Zero-point energy of ²⁰⁹Bi³²S⁺ from local energies

The ¹Σ⁺ state of ²⁰⁹Bi³²S⁺, not rotating, is modelled in cm⁻¹ on the whole line by

H = −1.368 d²/dx² + V, V = 40690y² − 100y³ + 800y⁴, y = 1 − e⁻ˣ < 1.

Here x = 1.5(r − 2.267) for a bond length r in Å, and the reduced mass 27.73 u gives the kinetic coefficient K = 1.368. V was fitted to CCSD(T)/def2-TZVPP energies from 2.03 to 2.54 Å (rms error 6 cm⁻¹ about its unrounded minimum) and made to keep a single well outside that range; the rounded numbers define H.

Enclose the lowest eigenvalue E₀, and test the spectroscopic formulas for ²⁰⁹Bi³²S⁺ against it. All claims are about this model, not about experiment.

Bounds, including any figure marked "at least", are rounded outwards (lower ones down, upper ones up). Slacks and percentages come from the printed numbers.

Expanding, V = 40690(x² − 1.002x³ + 0.6067x⁴ + …). Perturbation theory then gives levels Y₀₀ + ωₑ(v + ½) − ωₑxₑ(v + ½)², with ωₑ = 2√(1.368·40690) = 471.8640482, ωₑxₑ = 1.3327144 and Dunham's constant Y₀₀ = 0.0105045.

A Morse curve D(y − η)² has levels (2v + 1)√(KD)(1 − η) − K(v + ½)². With D = 40691 and η = 3×10⁻⁶, V minus that curve is about −3.662×10⁻⁷ + 0.2441y − y² − 100y³ + 800y⁴, which is at least −0.007 (lowest at y = 0.091). So

E₀ ≥ √(1.368·40691)·0.999997 − 1.368/4 − 0.007 ≥ 235.585.

For A = d/dx + W(y), H = K A†A + U with U = V − KW² + K(1 − y)dW/dy, so E₀ ≥ min U. A linear W repeats the Morse comparison. A term wy² in W would cancel the −100y³ at w ≈ −0.212, and keeps U bounded below for |w| < √(800/1.368) = 24.2. Take

W = −0.50123 + 172.475y − 0.212y²,
U ≈ 235.6021 + 0.0003947y − 4.463y² + 0.04102y³ + 799.9y⁴.

U has minima 235.5959 at y = −0.053 and 235.5959 at y = 0.053, so E₀ ≥ 235.595. That removes 41% of the Morse bound's slack. It is still 0.014 under the best upper bound below, 235.6093065. In an uncertified grid solution the discarded K⟨A†A⟩ accounts for under 10⁻⁵ cm⁻¹, and the rest is the mean of U above the bound.

From above, take φ = exp(−172x − 172.5e⁻ˣ). Integrating by parts, 345⟨yⁿ⁺¹⟩ = (1 − n)⟨yⁿ⟩ + n⟨yⁿ⁻¹⟩, so ⟨y⟩ = 0.002899, ⟨y²⟩ = 0.0028985507246, ⟨y³⟩ = 8.4016×10⁻⁶ and ⟨y⁴⟩ = 2.515608×10⁻⁵. The kinetic energy is 1.368·172/2, and

E₀ ≤ ⟨H⟩ ≈ 117.64800000 + 117.94202899 − 0.00084016 + 0.02012487, at most 235.6093137.

The local energy Hφ/φ ≈ 235.638 − 16.55y² − 100y³ + 800y⁴ has variance σ² = 0.0056557. Also V ≥ 40700y² − 1, which puts E₁ above 703.8. Temple's inequality, E₀ ≥ ⟨H⟩ − σ²/(E₁ − ⟨H⟩), then lowers ⟨H⟩ by 0.0056557/(703.8 − 235.6093137) ≈ 0.00001208, to E₀ ≥ 235.6093016.

Now multiply φ by a polynomial F(y). Any positive ψ gives Barta's bound E₀ ≥ min Hψ/ψ, which is the factorization with W = −ψ′/ψ; a linear program chooses F for it. Temple's bound uses the F of lowest energy (Ritz's). Each slack is the distance below 235.6093065, relative to the anharmonic shift |E₀ − ωₑ/2| = 0.323.

degree ≤ | Barta | slack | Temple | slack | Ritz (upper) | time
0 | 235.32 | 90% | 235.6093016 | 0.0015% | 235.6093137 | 200 ms
2 | 235.583 | 8.1% | 235.6093014 | 0.0016% | 235.6093084 | 400 ms
4 | 235.597 | 3.8% | 235.6093064 | 3.1×10⁻⁵% | 235.6093065 | 0.98 s
6 | 235.609207 | 0.031% | 235.6093064 | 3.1×10⁻⁵% | 235.6093065 | 800 ms
8 | 235.6093052 | 0.00040% | 235.6093064 | 3.1×10⁻⁵% | 235.6093065 | 1.5 s

Barta's certificate for degree ≤ 4 is F = 1 + 0.00126y + 0.013y² + 0.082y³ + 0.02y⁴. Its local energy dips to 235.5970 at y = −0.053 and 235.5973 at y = 0.051, while φ has an rms width of 0.054 in y. Sturm's theorem shows that neither F nor (H − 235.597)(Fφ)/φ has a root with y ≤ 1.

Barta's bound passes Temple's for φ alone at degree 8. For ²⁰⁹Bi³²S⁺ the best enclosure is 235.6093064 ≤ E₀ ≤ 235.6093065 cm⁻¹. Hence ωₑ/2 = 235.932 is too high by at least 0.32, ωₑ/2 − ωₑxₑ/4 = 235.5988 is too low by at least 0.010 and ωₑ/2 − ωₑxₑ/4 + Y₀₀ = 235.6093500 is too high by at least 4.3×10⁻⁵.

Gaps and ratios use the printed bounds unless stated. Intermediate decimals and uncertified values are each rounded from full precision. The final lower bound is the table's at degree 4, and the worked certificates are lower rungs.